The 2pπ level of LiHe⁴⁺ at R = 0.8 bohr

An electron in ℝ³ has H = −½Δ − 3/r_A − 2/r_B in atomic units, with A and B fixed 0.8 apart. In ξ = (r_A+r_B)/0.8 and η = (r_B−r_A)/0.8, 2pπ has axial angular momentum m = 1, no node in ξ and no node in η. We enclose the 2pπ eigenvalue E.

Bounds are rounded outwards (lower ones down, upper ones up). Gaps and percentages come from the printed numbers, unless stated otherwise.

At R = 0 the level is the 2p state of charge 5, at −25/8. At large R, 2pπ becomes A's n = 2 parabolic state with n₁ = 0, n₂ = 0, at −9/8.

With E = −(25/8)p², 2r_Ar_B(H−E) splits into
X = −∂(ξ²−1)∂ + 1/(ξ²−1) + p²(ξ²−1) − 4ξ on ξ > 1 and Y = −∂(1−η²)∂ + 1/(1−η²) + p²(1−η²) − 0.8η on |η| < 1.
Let α be X's lowest eigenvalue, and β Y's lowest. Both grow with p, and they cancel at the p of 2pπ. So any p and λ with α ≥ λ ≥ −β prove E ≥ −(25/8)p², and the reverse inequalities prove the reverse.

For a lower bound take p = 0.93 and λ = −2.65, and put ν = 4/2p = 200/93 and x = 1.86(ξ−1). Expand in Laguerre functions, f = √x e^(−x/2) Σ cₖLₖ⁽¹⁾(x), whose squared norms go as the binomials C(k+1,1). X is the diagonal 3.72(k+1) − ν(ν−1) − 4, plus D†D with D = x d/dx + x/2 − 107/93, minus 0.93/(x+3.72). D†D is a sum of squares that link neighbouring k. The last term is −1/4 plus more squares, since f²x/(x+3.72) is the minimum of (f−d)² + xd²/3.72 over a second series d with coefficients dₖ. Dropping the squares that reach k ≥ 2 can only lower X + 2.65. It leaves a diagonal tail ≥ 7.08 and this form, exact in the proof and rounded here:
−0.3543c₀² + 6.731c₁² + (0.6505c₀ + 2c₁)² + 0.25(c₀ − d₀)² + 0.5(c₁ − d₁)² + 0.1344(d₀ − d₁)².
Gaussian elimination, here and below on the exact form, gives the pivots 0.384 (d₀), 0.156 (c₀), 0.539 (d₁), 0.308 (c₁). Each negative one counts an eigenvalue under λ, and with no negative pivot, α ≥ −2.65.

On series Σ (2l+1)uₗPₗ⁽¹⁾(η) of associated Legendre functions, Y − 2.65 has the form Σ C(l+1,2)[(2l+1)(l²+l−3.45)uₗ² + 0.8(l+2)(uₗ−uₗ₊₁)² + 0.8649(l+2)(l+3)(uₗ−uₗ₊₂)²/(2l+3)]. Dropping the squares that reach l ≥ 5 leaves a tail ≥ 26.55 and this symmetric 4×4 band matrix:
l | diagonal | to l+1 | to l+2 | pivot
1 | 0.1258 | −2.4 | −2.076 | 0.126
2 | 57.66 | −9.6 | −7.413 | 11.9
3 | 394.8 | −24 | – | 156
4 | 1521 | – | – | 1497
With no negative pivot, β ≥ 2.65 and E ≥ −(25/8)(0.93)² ≥ −2.703.

For an upper bound keep every square, but set the coefficients with k ≥ 2 or l ≥ 5 to zero, which can only raise α and β. At p = 0.925, λ = −2.67 and ν = 80/37, X + 2.67 gives
−0.3928c₀² + 6.614c₁² + (0.6622c₀ + 2c₁)² + 2(−0.3378c₁)² + 0.25(c₀ − d₀)² + 0.5(c₁ − d₁)² + 0.1351(d₀ − d₁)² + 0.4054d₁²,
which is about −0.55 at (d₀, c₀, d₁, c₁) = (4, 7, 0, −1), so α < −2.67. Y − 2.67 gives Σ C(l+1,2)[(2l+1)(l²+l−3.47)uₗ² + 0.8(l+2)(uₗ−uₗ₊₁)² + 0.855625(l+2)(l+3)(uₗ−uₗ₊₂)²/(2l+3)], which is about −1.4 at (u₁, u₂, u₃, u₄) = (14, 1, 0, 0). So β < 2.67 and E < −2.673.

Keeping N Laguerre and L Legendre terms, and tuning p, gives these bounds on E. The spreads are the distances between the two bounds on α, and on β, at the true p.
N | L | α spread | β spread | lower | upper | gap/(−E) | time
0 | 0 | – | – | −3.90 | none | – | 5 ms
2 | 2 | 0.004 | 0.7 | −3.16 | −2.69 | 17% | 6 ms
2 | 4 | 0.004 | 0.0002 | −2.6991 | −2.6970 | 0.078% | 6 ms
3 | 4 | 0.0002 | 0.0002 | −2.69787 | −2.69765 | 0.0082% | 6 ms
4 | 6 | 2×10⁻⁵ | 1×10⁻⁸ | −2.6977020 | −2.6976926 | 0.00035% | 7 ms
5 | 6 | 2×10⁻⁶ | 1×10⁻⁸ | −2.6976972 | −2.6976958 | 5.2×10⁻⁵% | 7 ms
6 | 6 | 4×10⁻⁷ | 1×10⁻⁸ | −2.69769651 | −2.69769628 | 8.5×10⁻⁶% | 7 ms
The first row, with no squares, solves 4p + 2/p − 4/p² = 3.05. With long cuts but one whole group of squares omitted, the bound is −3.15 without p²(1−η²) (17% too low), −3.13 without 0.8(1−η) (16% too low), −2.83 without D†D (4.9% too low) and −2.745 without the differences of the dₖ (1.8% too low).

Uncertified, the eigenfunctions of X and Y for 2pπ have ⟨ξ⟩ = 2.338, ⟨ξ²⟩ = 6.276, ⟨η⟩ = 0.087 and ⟨η²⟩ = 0.212. So ⟨1/r_A⟩ = (5/2)(2.338 + 0.087)/(6.276 − 0.212) = 1.00, ⟨1/r_B⟩ = (5/2)(2.338 − 0.087)/(6.276 − 0.212) = 0.928. Their unrounded values give ⟨−½Δ⟩ = 2.16 and, by the virial theorem, dE/dR = 0.68.

Stretching LiHe⁴⁺ in 2pπ, cuts that reach a gap of 0.01% before rounding give:
R | p | N | L | E
0.4 | 0.49 | 4 | 4 | [−2.9697, −2.9694]
0.8 | 0.93 | 3 | 4 | [−2.6979, −2.6976]
1.2 | 1.3 | 3 | 5 | [−2.4458, −2.4456]
2 | 2.0 | 2 | 6 | [−2.0683, −2.0682]
3 | 2.8 | 2 | 7 | [−1.7814, −1.7812]
6 | 5.1 | 2 | 9 | [−1.4552, −1.4550]